The best order of 6 unequal ions in a linear harmonic trap

6 classical particles move on the x axis: 2 of kind A (charge q = 1, trap energy 0.5x² + 0.1x), 2 of kind B (charge q = 1, trap energy 0.5x² − 0.1x), 1 of kind C (charge q = 2, trap energy x² − 0.2x) and 1 of kind D (charge q = 3, trap energy 1.5x²). A pair at distance r adds qq′/r. Find the order in the ground state, and enclose its energy E₀.

Bounds, including the cost of other orders, are rounded outwards (lower ones down, upper ones up) after allowing for numerical error, which can move even a round value, and the closest rival's energy is rounded down and its slack up. Percentages come from the printed bounds.

In a fixed order each pair energy is convex in x′ − x, so it lies above its tangent at trial positions, a constant force qq′/r². The particles then decouple. With G the net force on one from the others and the linear term, minimizing kx²/2 − Gx, where k = q, gives E ≥ E_trial − Σ (kx − G)²/(2k) for that whole order. Take AADCBB at −2.49, −1.62, −0.5, 0.77, 1.71, 2.56. For each later particle, a row gives the distance, the pair energy and the force on that particle.
A₁ | 0.87, 1.1494, 1.321 | 1.99, 1.5075, 0.758 | 3.26, 0.6135, 0.188 | 4.2, 0.2381, 0.057 | 5.05, 0.198, 0.039
A₂ | 1.12, 2.6786, 2.392 | 2.39, 0.8368, 0.35 | 3.33, 0.3003, 0.09 | 4.18, 0.2392, 0.057
D₃ | 1.27, 4.7244, 3.72 | 2.21, 1.3575, 0.614 | 3.06, 0.9804, 0.32
C₄ | 0.94, 2.1277, 2.263 | 1.79, 1.1173, 0.624
B₅ | 0.85, 1.1765, 1.384
particle | G | kx | slack
A₁ | −2.463 | −2.49 | 0.000365
A₂ | −1.668 | −1.62 | 0.00115
D₃ | −1.504 | −1.5 | 2.67×10⁻⁶
C₄ | 1.571 | 1.54 | 0.000240
B₅ | 1.74 | 1.71 | 0.000450
B₆ | 2.524 | 2.56 | 0.000648
The rows' pair energies sum to 3.7065 + 4.0549 + 7.0623 + 3.245 + 1.1765, and the trap adds 9.1270. The minimum for AADCBB is therefore in [28.3693, 28.3723].

trial for AADCBB | lower | upper | gap/E₀
equal spacing 1 from −2.4, matched to the equilibrium | 24.3 | 29.0 | 17%
equilibrium rounded to 0.1 | 28.18 | 28.39 | 0.74%
equilibrium rounded to 0.01 | 28.3693 | 28.3723 | 0.011%
equilibrium rounded to 0.001 | 28.371880 | 28.371907 | 9.5×10⁻⁵%

The closest rival, AADBCB, taken at −2.5, −1.63, −0.52, 0.52, 1.43, 2.5, has the unbalanced forces 0.034, −0.072, 0.08, 0.009, −0.071, 0.03, so it can't go below its energy less its slack, 28.4582 − 0.0060 = 28.4522. Certifying all 180 orders at their equilibria, in interval arithmetic, took 0.4 s. The table has the lowest 14 and the highest two.
rank | order | spacings | E, at least
1 | AADCBB | 0.86, 1.12, 1.27, 0.94, 0.84 | 28.371902
2 | AADBCB | 0.86, 1.12, 1.04, 0.91, 1.08 | 28.4576
3 | AABDCB | 0.84, 0.74, 1.03, 1.31, 1.10 | 28.584
4 | AACDBB | 0.85, 0.96, 1.25, 1.12, 0.86 | 28.667
5 | ABADCB | 0.84, 0.72, 1.04, 1.31, 1.10 | 28.730
6 | AADBBC | 0.86, 1.12, 1.02, 0.69, 0.95 | 28.743
7 | ADACBB | 1.29, 1.03, 0.88, 0.93, 0.84 | 28.755
8 | AABDBC | 0.83, 0.74, 1.02, 1.06, 0.98 | 28.819
9 | ABDACB | 0.87, 1.09, 1.02, 0.92, 1.08 | 28.883
10 | ADABCB | 1.29, 1.01, 0.68, 0.88, 1.07 | 28.889
11 | BAADCB | 0.80, 0.72, 1.04, 1.31, 1.10 | 28.894
12 | ABADBC | 0.84, 0.71, 1.03, 1.06, 0.98 | 28.964
13 | ADCABB | 1.30, 1.27, 0.86, 0.72, 0.82 | 28.987
14 | ACADBB | 1.10, 0.88, 1.02, 1.11, 0.86 | 29.013
179 | CBABAD | 0.91, 0.64, 0.63, 0.63, 1.03 | 31.18
180 | CBBAAD | 0.91, 0.64, 0.61, 0.64, 1.03 | 31.31
The first equilibrium's energy is at most 28.371903. So 28.371902 ≤ E₀ ≤ 28.371903, and the ground state is AADCBB. Any other order costs at least 0.085 more, about 0.30% of E₀.